Bounds on BeLiH⁶⁺ (isosceles triangle with apex angle 90°, R = 1 bohr) carried over from other molecules

Two electrons move in the continuum around fixed nuclei: Li and H are each a distance R from Be, at an angle of 90°, where R = 1. In atomic units Ĥ = h₁ + h₂ + 1/r₁₂, with h = −∇²/2 − 3/r_Li − 4/r_Be − 1/r_H. Energies omit the nuclear repulsion, 4/1 + 12/1 + 3/1.4142 ≈ 18.121. The point group is Cs, with Li at (0.64, 0, 0), Be at (−0.34, −0.20, 0) and H at (−0.54, 0.78, 0). How well do certified results for other charges and sizes bound the energy E of its lowest singlet and triplet, with no new integral?

Bounds are rounded outwards (lower ones down, upper ones up), with L/κ and its weighted sum rounded down. Percentages come from the printed numbers.

Let another molecule have the certified lower bound L, and fit on some of these centres when enlarged κ times. Scaling gives κT − ΣZ/r + 1/r₁₂ ≥ L/κ with its charges Z, where T is the kinetic energy. From a library of solved molecules of comparable charge and size, a linear program picks some, with weights w that use no more repulsion than Ĥ has (Σw ≤ 1), and leave a share t = 1 − Σwκ ≥ 0 of T. If charges totalling z are still missing, they and tT are bounded like a hydrogenic atom, which costs z²/t for singlets and 5z²/(8t) for triplets. Then E is at least Σ wL/κ less that cost. Each row names a molecule, its charges and the centres that it is put on, and κ is the first two centres' distance here over that in the molecule (rounded up if irrational).

singlets of diatomics | L | κ | Z at Li | Z at Be | Z at H | L/κ | w
Be₂⁶⁺ (4, 4) on Li, Be | −23.854 | 1/1 = 1 | 4 | 4 | 0 | −23.854 | 0.75
Be₂⁶⁺ (4, 4) on Be, H | −23.854 | 1/1 = 1 | 0 | 4 | 4 | −23.854 | 0.25
weighted sum |  | 1 | 3 | 4 | 1 | −23.8540 | 1

No charge is missing, so E ≥ −23.8540.

singlets of up to three centres | L | κ | Z at Li | Z at Be | Z at H | L/κ | w
LiHeH⁴⁺ (2, 3, 1) on Li, Be, H | −12.325 | 1/1.25 = 0.8 | 2 | 3 | 1 | −15.407 | 5/37
Li₃⁷⁺ (3, 3, 3) on Li, Be, H | −16.408 | 1/1.5 = 2/3 | 3 | 3 | 3 | −24.612 | 8/37
BLiH⁷⁺ (3, 5, 1) on Li, Be, H | −32.365 | 1/0.8 = 1.25 | 3 | 5 | 1 | −25.892 | 8/37
LiHe³⁺ (3, 2) on Be, Li | −10.109 | 1/1.5 = 2/3 | 2 | 3 | 0 | −15.164 | 9/37
CB⁹⁺ (6, 5) on Be, Li | −51.191 | 1/0.6 = 5/3 | 5 | 6 | 0 | −30.715 | 7/37
weighted sum |  | 1 | 3 | 4 | 1 | −22.5013 | 1

No charge is missing, so E ≥ −22.5013. From above, the library's best singlet trial function for this shape, that of BLiH⁷⁺ (3, 5, 1) on Li, Be, H, with κ = 1.25, has T ≤ 21.328, 1/r₁₂ ≤ 2.708 and Σ1/r ≥ 2.822 at Li, 9.084 at Be and 2.509 at H, so E ≤ 21.328/1.25² + (2.708 − 3·2.822 − 4·9.084 − 2.509)/1.25 ≤ −22.032.

triplets of diatomics | L | κ | Z at Li | Z at Be | Z at H | L/κ | w
Be₂⁶⁺ (4, 4) on Li, Be | −22.842 | 1/1 = 1 | 4 | 4 | 0 | −22.842 | 0.75
Be₂⁶⁺ (4, 4) on Be, H | −22.842 | 1/1 = 1 | 0 | 4 | 4 | −22.842 | 0.25
weighted sum |  | 1 | 3 | 4 | 1 | −22.8420 | 1

No charge is missing, so E ≥ −22.8420.

triplets of up to three centres | L | κ | Z at Li | Z at Be | Z at H | L/κ | w
Li₃⁷⁺ (3, 3, 3) on Li, Be, H | −16.009 | 1/1.5 = 2/3 | 3 | 3 | 3 | −24.014 | 2/17
BLiH⁷⁺ (3, 5, 1) on Li, Be, H | −27.238 | 1/0.8 = 1.25 | 3 | 5 | 1 | −21.791 | 1/34
Be₂Li⁹⁺ (4, 4, 3) on Li, Be, H | −30.869 | 1/0.8 = 1.25 | 4 | 4 | 3 | −24.696 | 7/34
LiHe³⁺ (3, 2) on Be, Li | −9.062 | 1/1.5 = 2/3 | 2 | 3 | 0 | −13.593 | 0.5
OB¹¹⁺ (8, 5) on Be, Li | −66.849 | 1/0.5 = 2 | 5 | 8 | 0 | −33.425 | 5/34
weighted sum |  | 1 | 3 | 4 | 1 | −20.2625 | 1

No charge is missing, so E ≥ −20.2625. From above, the library's best triplet trial function for this shape, that of BLiH⁷⁺ (3, 5, 1) on Li, Be, H, with κ = 1.25, has T ≤ 19.671, 1/r₁₂ ≤ 1.237 and Σ1/r ≥ 4.573 at Li, 6.447 at Be and 2.186 at H, so E ≤ 19.671/1.25² + (1.237 − 3·4.573 − 4·6.447 − 2.186)/1.25 ≤ −19.775.

Solving this system directly shows the losses. In brackets is each bound's distance from the direct upper bound, relative to the ionization energy (the ion's ground energy, from a separate trial function, less this level's upper bound: −12.150 + 22.141 = 9.991 for ¹A′, −12.150 + 19.929 = 7.779 for ³A′):

spin | direct enclosure | direct, without electron repulsion | carried lower bounds | carried upper bound
singlet | [−22.141366, −22.141236] | −24.324 (22%) | −23.8540 (17%), −22.5013 (3.6%) | −22.032 (1.1%)
triplet | [−19.929682, −19.929557] | −20.963 (13%) | −22.8420 (37%), −20.2625 (4.3%) | −19.775 (2.0%)

The carried bounds alone put the triplet at least 1.7695 above the singlet.